Mean-field theory and entanglement in the XY model on a graph of five sites and five bonds

Each site has a spin ½ with Pauli matrices X, Y, Z, and a string is a product of these. Is the lowest energy of a product of single-site states also a lower bound on the lowest eigenvalue E₀?
  (a) H = −2X₁X₂ − 3X₁X₃ − 3X₂X₃ − 3X₃X₄ − 2X₄X₅ + 2Y₁Y₂ + 2Y₁Y₃ + 2Y₂Y₃ + 2Y₃Y₄ + 2Y₄Y₅
  (b) H = −X₁X₂ − X₁X₃ − X₂X₃ − X₃X₄ − X₄X₅ − Y₁Y₂ − Y₁Y₃ − Y₂Y₃ − Y₃Y₄ − Y₄Y₅

Bounds are rounded outwards (lower ones down, upper ones up). Percentages come from the rounded numbers as printed.

(a) Such a product, with Bloch vectors (xᵢ, yᵢ, zᵢ), has the energy E = −2x₁x₂ − 3x₁x₃ − 3x₂x₃ − 3x₃x₄ − 2x₄x₅ + 2y₁y₂ + 2y₁y₃ + 2y₂y₃ + 2y₃y₄ + 2y₄y₅. Each vector has length at most 1, so with one Lagrange multiplier for each site,
  L = 5(x₁² + y₁²) + 5(x₂² + y₂²) + 9(x₃² + y₃²) + 5(x₄² + y₄²) + 2(x₅² + y₅²) ≤ 26,
and completing the squares gives
  2E + L = 2(−x₄ + x₅)² + 3(−x₃ + x₄)² + 2(y₄ + y₅)² + (1/3)(2y₃ + 3y₄)² + (3/2)(−x₁ − x₂ + 2x₃)² + (7/2)(x₁ − x₂)² + (1/5)(5y₁ + 2y₂ + 2y₃)² + (3/35)(7y₂ + 2y₃)² + (137/21)y₃².
So every product of single-site states, and every mixture of them, has E ≥ −13.

Now allow entanglement, and start from the uniform mixture with X₁X₂ = X₁X₃ = X₃X₄ = X₄X₅ = 1. With c = cos θ and s = sin θ, U = exp(iθG/2) has U†PU = cP + i·sPG if P anticommutes with G. Apply U in turn for
  G = X₃Z₄Y₅, c₁ = 4/5, s₁ = 3/5
  G = Z₁Y₂X₃, c₂ = 24/25, s₂ = 7/25
  G = Y₃Z₄X₅, c₃ = 24/25, s₃ = 7/25
  G = X₁Y₂Z₃, c₄ = 40/41, s₄ = 9/41
Only products of the fixed strings have nonzero means in the starting state, so ⟨X₁X₂⟩ = c₄ = 40/41, ⟨X₁X₃⟩ = c₂c₃c₄ = 4608/5125, ⟨X₂X₃⟩ = c₂c₃ = 576/625, ⟨X₃X₄⟩ = c₁c₄ = 32/41, ⟨X₄X₅⟩ = c₃ = 24/25, ⟨Y₁Y₂⟩ = −s₂c₄ = −56/205, ⟨Y₁Y₃⟩ = 0, ⟨Y₂Y₃⟩ = −c₂c₃s₄ = −5184/25625, ⟨Y₃Y₄⟩ = −s₃c₄ = −56/205, ⟨Y₄Y₅⟩ = −s₁ = −3/5. This gives ⟨H⟩ = −2·(40/41) − 3·(4608/5125) − 3·(576/625) − 3·(32/41) − 2·(24/25) + 2·(−56/205) + 2·(−5184/25625) + 2·(−56/205) + 2·(−3/5) ≤ −14.3721. That is 11% deeper than the bound on products. So mean-field theory gives no lower bound, and every ground state is entangled.

On any set of mutually anticommuting strings P, Σ⟨P⟩² ≤ 1, because the operator Σ⟨P⟩P has the mean Σ⟨P⟩² and squares to that same number. These inequalities can be added with weights. The weighted sets
  4 × {X₁X₃, Y₁Y₂}
  1 × {X₂X₃, Y₁Y₂}
  4 × {X₂X₃, Y₁Y₃}
  3 × {X₁X₂, Y₂Y₃}
  1 × {X₃X₄, Y₂Y₃}
  1 × {X₁X₃, Y₃Y₄}
  3 × {X₄X₅, Y₃Y₄}
  4 × {X₃X₄, Y₄Y₅}
add up to 3⟨X₁X₂⟩² + 5⟨X₁X₃⟩² + 5⟨X₂X₃⟩² + 5⟨X₃X₄⟩² + 3⟨X₄X₅⟩² + 5⟨Y₁Y₂⟩² + 4⟨Y₁Y₃⟩² + 4⟨Y₂Y₃⟩² + 4⟨Y₃Y₄⟩² + 4⟨Y₄Y₅⟩² ≤ 21. By Cauchy–Schwarz, with each squared coupling divided by its coefficient in that sum,
  ⟨H⟩² ≤ 21·(4/3 + 9/5 + 9/5 + 9/5 + 4/3 + 4/5 + 4/4 + 4/4 + 4/4 + 4/4) = 1351/5,
so all states have ⟨H⟩ ≥ −16.4378.

Hence −16.4378 ≤ E₀ ≤ −14.3721, a gap of 14% of the trial energy's depth below the spectrum's mean (at 0). Numerically (uncertified) E₀ ≈ −14.5562, so the lower bound has 91% of the slack.

(b) Here E = −x₁x₂ − x₁x₃ − x₂x₃ − x₃x₄ − x₄x₅ − y₁y₂ − y₁y₃ − y₂y₃ − y₃y₄ − y₄y₅. With
  L = 2(x₁² + y₁²) + 2(x₂² + y₂²) + 3(x₃² + y₃²) + 2(x₄² + y₄²) + (x₅² + y₅²) ≤ 10,
we have
  2E + L = (−x₄ + x₅)² + (−x₃ + x₄)² + (−y₄ + y₅)² + (−y₃ + y₄)² + (1/2)(2x₁ − x₂ − x₃)² + (3/2)(x₂ − x₃)² + (1/2)(2y₁ − y₂ − y₃)² + (3/2)(y₂ − y₃)².
So every product of single-site states has E ≥ −5.

Now allow entanglement, and take these blocks side by side (unnormalized, with Z = 1 on ↑):
  |↑↑↑⟩ + 6|↑↑↓⟩ + 7|↑↓↑⟩ + 7|↑↓↓⟩ + 7|↓↑↑⟩ + 7|↓↑↓⟩ + 6|↓↓↑⟩ + |↓↓↓⟩ on sites 1, 2 and 3, with ⟨X₃⟩ = ⟨X₁X₂⟩ = 22/27, ⟨Y₃⟩ = 0, ⟨X₁X₃⟩ = ⟨X₂X₃⟩ = 98/135, ⟨Y₁Y₂⟩ = 86/135, ⟨Y₁Y₃⟩ = ⟨Y₂Y₃⟩ = 14/27
  |↑↑⟩ + 3|↑↓⟩ + 3|↓↑⟩ + |↓↓⟩ on sites 4 and 5, with ⟨X₄⟩ = 3/5, ⟨Y₄⟩ = 0, ⟨X₄X₅⟩ = 1, ⟨Y₄Y₅⟩ = 4/5
A term's mean is the product of its parts' means in the blocks. This gives ⟨H⟩ = −22/27 − 98/135 − 98/135 − (22/27)·(3/5) − 1 − 86/135 − 14/27 − 14/27 − 4/5 = −841/135 ≤ −6.2296. That is 25% deeper than the bound on products, so the ground state is entangled.

The weighted sets
  1 × {X₁X₃, Y₁Y₂}
  1 × {X₂X₃, Y₁Y₃}
  1 × {X₁X₂, Y₂Y₃}
  1 × {X₄X₅, Y₃Y₄}
  1 × {X₃X₄, Y₄Y₅}
add up to ⟨X₁X₂⟩² + ⟨X₁X₃⟩² + ⟨X₂X₃⟩² + ⟨X₃X₄⟩² + ⟨X₄X₅⟩² + ⟨Y₁Y₂⟩² + ⟨Y₁Y₃⟩² + ⟨Y₂Y₃⟩² + ⟨Y₃Y₄⟩² + ⟨Y₄Y₅⟩² ≤ 5. By Cauchy–Schwarz,
  ⟨H⟩² ≤ 5·(1 + 1 + 1 + 1 + 1 + 1 + 1 + 1 + 1 + 1) = 50,
so all states have ⟨H⟩ ≥ −5√2 ≥ −7.0711.

Hence −7.0711 ≤ E₀ ≤ −6.2296, a gap of 14% of the trial energy's depth below the spectrum's mean (at 0). Numerically E₀ ≈ −6.5484, so the lower bound has 62% of the slack.